Is there a gap in a four-state chain with the moves 01 ↔ 03, 10 ↔ 20, 11 ↔ 30 and 12 ↔ 13?

Each site of an infinite chain has the states |0⟩, |1⟩, |2⟩, |3⟩, and H = Σhᵢ, where hᵢ acts on 2 consecutive sites as P₁ + P₂ + P₃ + P₄ + P₅, with orthogonal projectors on
P₁: |01⟩ − |03⟩
P₂: 2|10⟩ − |20⟩
P₃: 2|11⟩ − 3|30⟩
P₄: 2|12⟩ + |13⟩
P₅: the span of |02⟩, |32⟩
Bound Δ, the infimum of the positive spectrum over all finite defects and domain walls between zero-energy states.

All bounds are rounded outwards (lower ones down, upper ones up). The percentage width comes from the printed bounds, as does the percentage after “at least”, which is rounded down.

Up to period 3, the repeating patterns on which no term acts are 0, 2 and 3.

Upper bounds. H maps a finite defect in such patterns only to other shapes and positions of it, and any positive level among these is at least Δ. A search of hundreds of defects for low levels gave these examples:
- …222 000… and …222 1 000… form a closed class, which stays in place. On it 5H = [[1,−2], [−2,4]]. Here there is 1 zero mode, and the next level is 1.
- …222 1 222… and …222 13 222… form a closed class, which stays in place. On it 5H = [[4,2], [2,6]]. Here the lowest level is (5 − √5)/5 ≤ 0.5528.
- …000 333…, …000 1 333…, …000 12 333… and …000 32 333… form a closed class, which stays in place. On it 10H = [[5,−5,0,0], [−5,7,4,0], [0,4,13,−5], [0,0,−5,15]]. Here the lowest level is at most 0.0267511, a root of 20x⁴ − 80x³ + 100x² − 40x + 1.

On 3 sites, h₁+h₂ splits the strings on which it acts into connected classes:
001 003 (and 8 more with this spectrum): [[1,−1], [−1,1]]/2, eigenvalues 0, 1
002 (and 8 more with this spectrum): 1
010 011 020 030 031: [[169,0,−52,−65,0], [0,105,0,−60,−65], [−52,0,156,0,0], [−65,−60,0,155,0], [0,−65,0,0,65]]/130, characteristic polynomial (x − 1)(130x⁴ − 520x³ + 637x² − 234x + 8), eigenvalues 0.0380, 0.582, 1, 1.42, …
012 013 032 033: [[13,4,−5,0], [4,7,0,−5], [−5,0,15,0], [0,−5,0,5]]/10, characteristic polynomial 20x⁴ − 80x³ + 100x² − 40x + 1, eigenvalues 0.0268, 0.770, 1.23, 1.97
101 103 201 203: [[13,−5,−4,0], [−5,13,0,−4], [−4,0,7,−5], [0,−4,−5,7]]/10, eigenvalues 0, 1 (×2), 2
102 202: [[9,−2], [−2,6]]/5, eigenvalues 1, 2
the 10 strings connected to 110: eigenvalues 0.00883, 0.131, 0.317, 0.661, …
122 132 (and 1 more with this spectrum): [[4,2], [2,6]]/5, characteristic polynomial 5x² − 10x + 4, eigenvalues (5 − √5)/5, (5 + √5)/5

Lower bounds. Let εₘ be the least nonzero level of m consecutive terms with open ends. Terms more than 1 apart commute, so their products are ≥ 0, and ‖h‖ ≤ 1. Squaring the block and adding its translates, as Knabe did, then gives Δ ≥ (mεₘ − 1)/(m − 1), which no length below makes positive. More flexibly, a semidefinite program makes Σᵢⱼhᵢhⱼ/(m − |i − j|) − γΣhᵢ/m + Y⊗1 − 1⊗Y ≥ 0 on the block, where Y acts on the excited states of m − 1 terms, within each class of strings that they connect. Over all translates Y cancels and only distant products are missing, so H² ≥ γH and Δ ≥ γ.
m | largest matrix | εₘ ≥ | in the class of | unknowns in Y | γ | seconds
2 | 10 | 0.00883 | 110 | 6 | fails (≈ −0.73) | 0.05
3 | 40 | 0.00883 | 2110 | 113 | fails (≈ −0.027) | 0.2
4 | 160 | 0.00883 | 12110 | 1524 | 0.0267509 | 3

What mattered at m = 4. Each version of that inequality is limited by a worst block state (uncertified), whose products at distance 0, 1, … add up to about the best γ, in units of its energy. With Y = 0 it has ≈0, ≈0, 50, 50% of its energy on successive terms (averaged over degenerate states), whereas Y forces equal shares.
version | % of its energy in the leading parts of h | products by distance | γ
Y = 0 | P₃: 50, P₅: 30, P₄: 15, P₁: 5, the rest: <1 | 1.000, −1.322, ≈0, ≈0 | none
no products beyond distance 1 | P₃: 46, P₁: 35, P₅: 12, P₄: 5, the rest: 2 | 1.000, −1.128 | none
full | P₁: 50, P₄: 25, P₅: 25 | 1.0000, −0.9732, ≈0, ≈0 | 0.0267509

So 0.0267509 ≤ Δ ≤ 0.0267511, a width of under 0.001% of the upper bound. The level ε₄ ≤ 0.00884, with ≈0, ≈0, 50, 50% of its energy on successive terms (averaged over its degenerate states), lies at least 66% below Δ: the ends put it inside the bulk gap.